Intensity-dependent Rabi model with a Kerr term: can a converged truncation be trusted?

A doublet (σz = ±1, σ₊ = σ₋† = |↑⟩⟨↓|) couples to an untruncated oscillator a. In units of a's quantum,
H = a†a + 10σz + 0.0002a†²a² + 0.51(a√(a†a) + √(a†a)a†)(σ₊ + σ₋).
Among the states that H connects to |0,↓⟩ (no quanta), the lowest level seems to settle when a few are kept. Is that plateau the sector's ground energy?

Bounds are rounded outwards (lower ones down, upper ones up). Gaps and percentages come from the printed numbers, and the percentage for the plateau is rounded up.

a√(a†a)σ₊ annihilates |0,↓⟩, and √(a†a)a†σ₊ and √(a†a)a†σ₋ alternately generate |0,↓⟩, |1,↑⟩, |2,↓⟩, |3,↑⟩, |4,↓⟩, …. In this chain d(n) = ⟨n|H|n⟩ and β(n) = ⟨n−1|H|n⟩², counting sites from 0.
|2j,↓⟩: d(2j) = 2j − 10 + 0.0002(2j)(2j−1) = 0.0008j² + 1.9996j − 10, β(2j) = 0.2601(2j)².
|2j+1,↑⟩: d(2j+1) = (2j+1) + 10 + 0.0002(2j+1)(2j) = 0.0008j² + 2.0004j + 11, β(2j+1) = 0.2601(2j+1)².
Thus d = −10, 11, −7.9996, 13.0012, −5.9976, 15.004, −3.994, 17.0084, … and β = 0, 0.2601, 1.0404, 2.3409, 4.1616, 6.5025, 9.3636, 12.7449, ….

Cut after sites 1, 2, 3, 4, 6 and 8, the chain gives the upper bounds −10.01237841, −10.01269035, −10.01270739, −10.01270824, −10.01270831 and −10.01270831.

Further along, a flat wave of alternating sign has about this energy:
n | (d(n) + d(n+1))/2 | β(n+1) | β(n+2) | mean d minus both √β
2 | 2.5008 | 2.3409 | 4.1616 | −1.07
4 | 4.5032 | 6.5025 | 9.3636 | −1.11
10 | 10.52 | 31.4721 | 37.4544 | −1.21
20 | 20.58 | 114.7041 | 125.8884 | −1.35
40 | 40.82 | 437.2281 | 458.8164 | −1.51
100 | 102.5 | 2653.2801 | 2706.0804 | −1.03
200 | 208.5 | 10508.3001 | 10613.1204 | 2.97
400 | 432.5 | 41824.3401 | 42033.2004 | 23.0

For any weight q > 0, a link can lower the energy by at most qψ(n)² + (β/q)ψ(n−1)², by a completed square. So H ≥ diag R, with R(n) = d(n) − q(n) − β(n+1)/q(n+1) and q(0) = 0. The weights q(2j) = 0.5(2j) and q(2j+1) = 0.6(2j+1) give
R(2j) = 0.0008j² + 1.9996j − 10 − 0.5(2j) − 0.4335(2j+1) = 0.0008j² + 0.1326j − 10.4335,
R(2j+1) = 0.0008j² + 2.0004j + 11 − 0.6(2j+1) − 0.5202(2j+2) = 0.0008j² − 0.24j + 9.3596.
So the lowest energy is E ≥ R(0) = −10.4335.

Now keep up to 7 sites exact. For the tail, q(2j) = 0.51(2j) and q(2j+1) = 0.6(2j+1) give
R(2j) = 0.0008j² + 1.9996j − 10 − 0.51(2j) − 0.4335(2j+1) = 0.0008j² + 0.1126j − 10.4335,
R(2j+1) = 0.0008j² + 2.0004j + 11 − 0.6(2j+1) − 0.51(2j+2) = 0.0008j² − 0.2196j + 9.38.
Beyond site 6, R(n) ≥ R(8) = −9.9703 ≥ x = −10.01272, so there the pivots of H − x, eliminated inwards by p(n) = d(n) − x − β(n+1)/p(n+1), are at least q(n). From q(7) = 4.2, rounding down:
p(6): 6.01872 − 12.7449/4.2 → 2.98422
p(5): 25.01672 − 9.3636/2.98422 → 21.87901
p(4): 4.01512 − 6.5025/21.87901 → 3.71791
p(3): 23.01392 − 4.1616/3.71791 → 21.89458
p(2): 2.01312 − 2.3409/21.89458 → 1.9062
p(1): 21.01272 − 1.0404/1.9062 → 20.46692
p(0): 0.01272 − 0.2601/20.46692 → 0.00001
All are positive, so E ≥ −10.01272. Each row below is a separate certificate, whose pivots keep more digits than the worked ones. With S = d(0) − E ≈ 0.0127:
last site kept | lower (pivots) | upper (chain cut there) | gap/S | time
1 | −10.33 (tail) | −10.01 | 25 | 4 ms
2 | −10.21 (tail) | −10.01 | 16 | 3 ms
3 | −10.21 (tail) | −10.01 | 16 | 4 ms
4 | −10.089 (tail) | −10.012 | 6.1 | 3 ms
5 | −10.089 (tail) | −10.012 | 6.1 | 3 ms
6 | −10.0127083193 | −10.0127083140 | 4.2e-7 | 3 ms
(tail): set by the least R further out.

So the plateau is the lowest level, to within 0.00008% of S. The last trial state peaks on site 0, |0,↓⟩, with ⟨a†a⟩ ≈ 9.79e-4 and ⟨σz⟩ ≈ −0.999 (uncertified). The first bound is short by 3313% of S.